The ground-state spin of Fe₁₀ as a tetrahedron with a bridging site beside each edge

Sites 1, 2, 3, 4 are Fe²⁺ (s = 2); sites 5…10 are Fe³⁺ (s = 5/2). H = Σ J Sᵢ·Sⱼ over 18 bonds (model values, cm⁻¹):
J = 10 on 1–2, 1–3, 1–4, 1–5, 1–6, 1–7, 2–3, 2–4, 2–5, 2–8, 2–9, 3–4, 3–6, 3–8, 3–10, 4–7, 4–9, 4–10
Without diagonalizing, which total spin from 0 to 23 has the least energy E(S)? M is the total Sᶻ.

Bounds, including those in the coupled state's steps, are rounded outwards (lower ones down, upper ones up). Differences and the percentage come from the printed bounds.

Lieb–Mattis fails on the loop 1–2–3–1, with its 3 antiferromagnetic bonds. A best collinear state turns 5…10 down and frustrates 1–2, 1–3, 1–4, 2–3, 2–4, 3–4, for an energy −840 + 2×240 = −360 and |M| = 7.

S(A) sums the spins on the sites A, and a ⊗ b → c gives the sizes of two spins and of their sum. In a coupled state Sᵢ acts as gᵢS(A) (projection theorem), with g = 1 at first. Joining A to B adds the energy K times the product S(A)·S(B), where K = Σ J gᵢgⱼ over the bonds between them:
  Align S(1,9) to 9/2: g = 4/9 for s = 2 and 5/9 for s = 5/2.
  Align S(2,3,7) to 13/2: g = 4/13 for s = 2 and 5/13 for s = 5/2, inner bonds 10×4 = 40.
  Align S(4,5,6) to 7: g = 2/7 for s = 2 and 5/14 for s = 5/2.
  S(2,3,7) with S₈, 13/2 ⊗ 5/2 → 4: product (20 − 48.75 − 8.75)/2 = −18.75, K = 2×10×(4/13) = 80/13, energy −1500/13; g scales by (48.75 − 18.75)/20 = 3/2 and −1/2.
  S(2,3,7,8) with S(4,5,6), 4 ⊗ 7 → 7: product (56 − 20 − 56)/2 = −10, K = 2×10×(2/7)×(6/13) + 2×10×(5/14)×(6/13) + 10×(2/7)×(15/26) = 690/91, energy −6900/91; g scales by (20 − 10)/56 = 5/28 and 23/28.
  S(2…8) with S₁₀, 7 ⊗ 5/2 → 9/2: product (24.75 − 56 − 8.75)/2 = −20, K = 10×(15/182) + 10×(23/98) = 2020/637, energy < −63.422; g scales by (56 − 20)/24.75 = 16/11 and −5/11.
  S(1,9) with S(2…8,10), 9/2 ⊗ 9/2 → 0: product (0 − 24.75 − 24.75)/2 = −24.75, K > 9.60436, energy < −237.707.
So min E ≤ 40 − 1500/13 − 6900/91 − 63.422 − 237.707 < −452.33, with S = 0. A matrix-product state certifies E(7) ≤ −506.82. Any sector with a lower bound above that is out.

Split H − 75M into solvable pieces, whose minima add up to a lower bound. M′ is a piece's own M:
  4 S₁·S(5,6,7) − 30M′ is least at 2 ⊗ 15/2 → 13/2: 4×(−10.5) − 30×(13/2) = −237; likewise S₂·S(5,8,9), S₃·S(6,8,10) and S₄·S(7,9,10)
  3 S(1,2,5)² − 15M′ is least at spin 3/2: 3×3.75 − 15×(3/2) = −11.25; likewise S(1,3,6)², S(1,4,7)², S(2,3,8)², S(2,4,9)² and S(3,4,10)²
  2 S(1,2,3,4)² is least at spin 0: 2×0 = 0
Bonds in several pieces get their full J: 6 + 4 = 10 on 1–2, 1–5 (and bonds equivalent by symmetry). The pieces' fields total 30 + 3×15 = 75 on 1, 2, 3, 4; 2×30 + 15 = 75 on 5…10. Subtract the squares' s(s+1) terms, 421.5. The sum is −4×237 − 6×11.25 − 421.5 = −1437, so at M = S, E(S) ≥ −1437 + 75S. That reaches −506.82 at S ≈ 12.40, and excludes S ≥ 13.

A moment bound minimizes ⟨H⟩ requiring only ⟨O†O⟩ ≥ 0 for spin polynomials O of a given degree (at degree 3, scalars and vectors on connected sites), and that S² acts as S(S+1) in the moments used. Optimality adds two facts about a sector's lowest state: ⟨[H, Sᵢ·Sⱼ×Sₖ]⟩ = 0, and ⟨[O, [H, O]]⟩ ≥ 0 for O = Σ c Sᵢ·Sⱼ. Certified bounds on E(S) (costs are for S = 7), with a dash where one wasn't run:
S | multiplets | degree 1 (5 moments, <0.1 s) ≥ | degree 2 (69, 0.1 s) ≥ | + optimality (69, 0.2 s) ≥ | + degree 3 (372, 0.9 s) ≥ | trial ≤
0 | 41,200 | −622.00 | −514.79 | −511.24 | – | −452.33
1 | 119,340 | −622.10 | −515.56 | −512.29 | – | –
2 | 185,400 | −622.27 | −516.41 | −513.41 | −504.19 | –
3 | 233,500 | −622.45 | −517.74 | −514.88 | −505.72 | –
4 | 260,520 | −622.50 | −519.66 | −516.78 | −507.64 | −492.88
5 | 266,360 | −622.24 | −521.94 | −519.04 | −510.00 | −494.47
6 | 253,626 | −621.37 | −524.39 | −521.43 | −512.50 | −499.00
7 | 226,854 | −619.39 | −526.45 | −523.21 | −513.83 | −506.82
8 | 191,495 | −615.43 | −523.71 | −519.08 | −508.77 | −499.83
9 | 152,915 | −608.04 | −507.09 | −503.51 | – | –
10 | 115,605 | −594.92 | −480.38 | – | – | –
11 | 82,713 | −573.52 | −443.62 | – | – | –
12 | 55,926 | −542.08 | −396.51 | – | – | –
The spins not listed are already excluded.

Degree 1 removes none; degree 2 removes S = 10, 11 and 12; optimality removes S = 9; degree 3 removes S = 2 and 3. E(7) is enclosed to 7.01 cm⁻¹ (1.4% of 506.82). The bounds don't decide among S = 0, 1 and 4 to 8. The trial energy for S = 8 is 6.99 cm⁻¹ above that for 7, and E(8) is enclosed to 8.94.

Uncertified mean ⟨Sᶻᵢ⟩ at M = S = 7 in the last relaxation (trial state in brackets): −0.93 (−1.06) on {1,2,3,4}, 1.78 (1.87) on {5…10}. Over all sites they add up to M, apart from rounding.